Proving the ground-state spin of a seven-site cluster with 18 bonds as the repulsion varies

The seven sites have one orbital each, and the 18 bonds are 1–2–…–7, 1–3, 1–4, 1–6, 1–7, 2–4, 2–5, 2–6, 2–7, 3–5, 4–6, 4–7 and 5–7. The Hamiltonian is H = −Σ tᵢⱼhᵢⱼ + U Σ nᵢ↑nᵢ↓, where hᵢⱼ = Σσ (c†ᵢσ cⱼσ + h.c.) hops along a bond. The hopping tᵢⱼ is 0.5 on 2–4, and 1 on the other bonds.

E(S) is the finite model's lowest energy with eight electrons and total spin S. Which spin is lowest at each point of 1 ≤ U ≤ 12?

Lower bounds are rounded down, intervals where the spin is proved are rounded inwards, and those that contain a crossing outwards. Percentages come from the printed intervals.

The one-electron levels are −5.036, −0.370, 0, 0.500, 1, 1.704 and 2.202, so eight free electrons close a shell below a gap of 0.500. Values on a grid prove nothing in between, but each E is a minimum of functions linear in U, and so is concave. It therefore lies above the chord through any two lower bounds, between their points, and below the straight line ⟨H(U)⟩ of any one trial state, whose slope is that state's number of doubly occupied sites. The lower bounds below come from verified Cholesky factorizations (the numbers of multiplets are 490 for S = 0, 588 for S = 1 and 140 for S = 2; 2.5 s in all), and the lines from the lowest state at each point, rounded upwards.

U | E(0) ≥ | line above E(0) | E(1) ≥ | line above E(1) | E(2) ≥ | line above E(2) | other spins ≥
1 | −7.5152 | −9.6882 + 2.1732U | −7.2975 | −9.2205 + 1.9231U | −6.0204 | −7.5463 + 1.526U | −4.0358
1.95 | −5.5552 | −9.3719 + 1.9574U | −5.5557 | −8.9566 + 1.7442U | −4.6260 | −7.3783 + 1.4115U | −3.0858
2 | −5.4576 | −9.3508 + 1.9467U | −5.4687 | −8.9382 + 1.7348U | −4.5555 | −7.3671 + 1.4059U | −3.0358
2.5 | −4.5991 | −8.7891 + 1.6761U | −4.6243 | −8.7333 + 1.6437U | −3.8663 | −7.2463 + 1.3521U | −2.5358
3 | −3.7801 | −8.5831 + 1.6011U | −3.8241 | −8.499 + 1.5584U | −3.2025 | −7.1147 + 1.3042U | −2.0358
4 | −2.2468 | −8.127 + 1.4701U | −2.3412 | −7.9958 + 1.4137U | −1.9391 | −6.8455 + 1.2267U | −1.0358
6 | 0.4946 | −7.2326 + 1.2879U | 0.2832 | −7.1081 + 1.2319U | 0.4079 | −6.3797 + 1.1313U | 0.9642
7.5 | 2.3602 | −6.6817 + 1.2057U | 2.0719 | −6.6227 + 1.1593U | 2.0730 | −6.1174 + 1.0921U | 2.4642
8 | 2.9578 | −6.5238 + 1.1853U | 2.6472 | −6.4903 + 1.1422U | 2.6166 | −6.0443 + 1.0827U | 2.9642
12 | 7.4795 | −5.6153 + 1.0913U | 7.0399 | −5.7711 + 1.0676U | 6.8479 | −5.6352 + 1.0403U | 6.9642

The lines above E(2) from U = 8 and 12 meet at U ≈ 9.64858, at a height of 4.4022. The nearest rival chord, under E(1), is at 4.4576 there and clears both ends too, so S = 2 on that whole interval. Between U = 1 and 1.95, the chord under E(1) minus the line −9.6882 + 2.1732U above E(0) goes from 0.2175 to −0.10524, which gives S = 0 from 1 up to 1.640. Between U = 6 and 7.5, the chord under E(2) minus the line −7.1081 + 1.2319U above E(1) goes from 0.1246 to −0.05815, which gives S = 1 from 6 up to 7.022. Between U = 8 and 7.5, the chord under E(1) minus the line −6.0443 + 1.0827U above E(2) goes from 0.0299 to −0.00405, which gives S = 2 from 8 down to 7.560. The points were chosen one at a time, each near the middle of a long stretch that was still open. Using every interval's chords and the lines from its two ends, they decide this much:

point added | proved | share of the range left open
1 and 12 | S = 0 on (1, 1.25); S = 2 on (11.28, 12) | 91%
8 | S = 0 on (1, 1.28); S = 2 on (7.92, 12) | 60%
4 | S = 0 on (1, 1.41); S = 1 on (3.73, 4.83); S = 2 on (7.82, 12) | 48%
6 | S = 0 on (1, 1.41); S = 1 on (3.73, 7.18); S = 2 on (7.7, 12) | 26%
2 | S = 0 on (1, 1.9); S = 1 on (1.97, 2.08) and (3.51, 7.18); S = 2 on (7.7, 12) | 18%
3 | S = 0 on (1, 1.9); S = 1 on (1.97, 2.19) and (2.64, 7.18); S = 2 on (7.7, 12) | 9.5%
7.5 | S = 0 on (1, 1.9); S = 1 on (1.97, 2.19) and (2.64, 7.51); S = 2 on (7.53, 12) | 4.9%
2.5 | S = 0 on (1, 1.904); S = 1 on (1.966, 7.513); S = 2 on (7.525, 12) | 0.67%
1.95 | S = 0 on (1, 1.944); S = 1 on (1.95, 7.513); S = 2 on (7.525, 12) | 0.16%

The singlet and the triplet cross somewhere in 1.944 ≤ U ≤ 1.950. At U = 1.95 their lines' slopes are 1.9574 and 1.7442, so raising U favours the triplet. The triplet and the quintet cross somewhere in 7.513 ≤ U ≤ 7.525. At U = 7.5 their lines' slopes are 1.1593 and 1.0921, so raising U favours the quintet.